A spin-1 Coulomb problem with Rashba coupling, in an in-plane Zeeman field

In effective atomic units, H = ½p² + ½(S_xp_y − S_yp_x) − 0.25S_x − 1/r, with spin-1 matrices S. Enclose E, the lowest level with even parity under x → −x combined with 2S_x² − 1, in the 2D continuum.

Bounds are rounded outwards (lower ones down, upper ones up), and each ε up to which W ≥ 0 is proved is rounded down. Gaps and percentages come from the printed numbers.

Without the attraction, H₀ has the lowest band ½p² − √((½p_y − 0.25)² + (½p_x)²). At its minimum the spin lies along the field, and the energy is E₀ = −0.5²/2 − 0.25 = −0.375. Below, a label (m, spin) stands for its normalized projection on the mirror sector, so that m = 0 with +1 has the spinor (|+1⟩ + |−1⟩)/√2.

Absorbing the coupling into a matrix gauge field costs at most (0.25 + 0.25)/2, so the diamagnetic inequality gives E ≥ −2 − 0.25 − 0.25 = −2.5. Giving 0.395p² to the attraction puts its lowest level in this sector, n = 1/2, at −2/0.79. Then the band of H₀ − 0.395p² starts at −0.5²/0.42 − 0.25 = −71/84. Together, E ≥ −3.377. From above, the trial function e^(−λr) with n, m, spin = 1/2, 0, 0 has ⟨H⟩ = 0.5λ² − 2λ, and λ = 2 gives E ≤ −2.

To prove E ≥ ε, show that H − ε has no negative eigenvalue. For a share t of the kinetic energy, write H − ε = [t(p² + λ²)/2 − 1/r] + W. The bracket is diagonal in the Sturmians, which are Coulomb functions with the common exponent λ and ⟨1/r⟩ = 1. Its entries are tλn − 1, with n = radial nodes + |m| + ½, so only the first few are negative. If W ≥ 0, then W ≥ WP(PWP)⁻¹PW for any projector P (Aronszajn), and with P on a few Sturmians that leaves a finite matrix.

Now P takes all Sturmians with n ≤ N. The upper bound is Rayleigh–Ritz's in the same shells, with its own λ, and both are checked in interval arithmetic.
N | functions | λ | t | lower | upper | gap/binding | seconds, given λ
1/2 | 2 | 2.1 | 0.76 | −2.475 | −2.25 | 0.11 | 0.009
3/2 | 7 | 2.1 | 0.757 | −2.43631 | −2.4313 | 0.0024 | 0.01
5/2 | 15 | 2.1 | 0.757 | −2.435469 | −2.435382 | 4.2e-5 | 0.01
9/2 | 40 | 2.1 | 0.75 | −2.435454095 | −2.435454068 | 1.3e-8 | 0.01
The binding energy obeys 2.060454068 ≤ E₀ − E ≤ 2.060454095, and relative gaps use its lower end. The earlier lower bounds fall short of the best upper one by 3.1% (diamagnetic inequality) and 46% (shared kinetic energy).

At N = 5/2 and λ = 2.1, a small t leaves more Sturmians with tλn < 1, and a large t makes W ≥ 0 fail sooner:
t | 1/(tλ) | W ≥ 0 is proved up to ε = | lower
0.08 | 5.95 | −0.563 | none found
0.2 | 2.38 | −0.848 | −2.43633
0.4 | 1.19 | −1.341 | −2.43561
0.757 | 0.629 | −2.434 | −2.435469
0.87 | 0.547 | −3.130 | −3.131

The best Ritz function's moments (uncertified), with the first trial's in brackets, are ⟨1/r⟩ ≈ 4.02 (4.00), ⟨r⟩ ≈ 0.497 (0.500), ⟨S_xp_y − S_yp_x⟩ ≈ −0.751 (0) and ⟨S_x⟩ ≈ 0.958 (0). The weights of abs(m) = 0, 1 and 2 are 0.9387, 0.0607 and 5.4e-4.

Other levels, bounded the same way:
sector | level | lower | upper | level − E ≥ | ≤
odd mirror parity | 1 | −2.1290 | −2.1289 | 0.3064 | 0.3066

Varying the Zeeman field:
Zeeman field | E₀ | binding at least | at most
0 | −0.125 | 2.1149 | 2.1150
0.125 | −0.25 | 2.0685 | 2.0686
0.25 | −0.375 | 2.0604 | 2.0605
0.5 | −0.625 | 2.0534 | 2.0535
1 | −1.125 | 2.0456 | 2.0457